Ground state of 12 logarithmic charges on the real line

12 classical unit charges move on the real line, with the pair energy −ln|x − x′|. Each also has the energy U(x) = x²/2, from a harmonic trap. Find the lowest energy E₀, and how close small clusters come to it from below.

Bounds are rounded outwards (lower ones down, upper ones up). Gaps come from the printed bounds.

With the order fixed, every term is convex, so the energy lies above its tangent plane and a stationary point is that sector's minimum. Following Stieltjes, let y = Π(x − x_i). The force on x_i from the other mobile charges is y″/(2y′), and must equal U′ = x. So y″ + (−2x)y′ vanishes at all 12 zeros of y, and is a multiple of y. The leading power fixes the factor as −24.

The operator acts as x² ↦ −4x² + 2, x⁴ ↦ −8x⁴ + 12x², x⁶ ↦ −12x⁶ + 30x⁴, x⁸ ↦ −16x⁸ + 56x⁶, x¹⁰ ↦ −20x¹⁰ + 90x⁸, x¹² ↦ −24x¹² + 132x¹⁰. Matching powers from the top, each coefficient is the one before times −33, −45/4, −14/3, −15/8, −3/5, −1/12, so y is proportional to the Hermite polynomial 64x¹² − 2112x¹⁰ + 23760x⁸ − 110880x⁶ + 207900x⁴ − 124740x² + 10395, with zeros at −3.89, −3.021, −2.28, −1.598, −0.948, −0.314, 0.314, 0.948, 1.598, 2.28, 3.021, 3.89.

The energy needs only symmetric functions. The discriminant Π(x_i − x_j)² is 2⁸·3³⁹·5¹⁵·7⁷·11¹¹, while Σx² = 66. So
E₀ = 33 − 4 ln 2 − 19.5 ln 3 − 7.5 ln 5 − 3.5 ln 7 − 5.5 ln 11,
which lies between −23.265423 and −23.265422.

Cluster bounds, for comparison. Averaging over all subsets of m charges, E is 132/(m(m − 1)) times the mean energy of a subset in the weaker field tU, with t = (m − 1)/11. The same equation gives a subset's minimum, here for some of the m. The last column is the gap per pair, relative to the unit coupling.
m | t | polynomial | best positions | minimum | factor | lower bound | gap
2 | 1/11 | 2x² − 11 | −2.345, 2.345 | −1.04552 | 66 | −69.005 | 69%
3 | 2/11 | 4x³ − 33x | −2.872, 0, 2.872 | −2.35847 | 22 | −51.887 | 43%
4 | 3/11 | 12x⁴ − 132x² + 121 | −3.161, −1.005, 1.005, 3.161 | −3.93206 | 11 | −43.253 | 30%
6 | 5/11 | 200x⁶ − 3300x⁴ + 10890x² − 3993 | −3.487, −1.981, −0.647, 0.647, 1.981, 3.487 | −7.72735 | 22/5 | −34.001 | 16%
11 | 10/11 | … | −3.848, −2.919, −2.125, −1.391, −0.689, 0, 0.689, 1.391, 2.125, 2.919, 3.848 | −20.28932 | 6/5 | −24.348 | 1.6%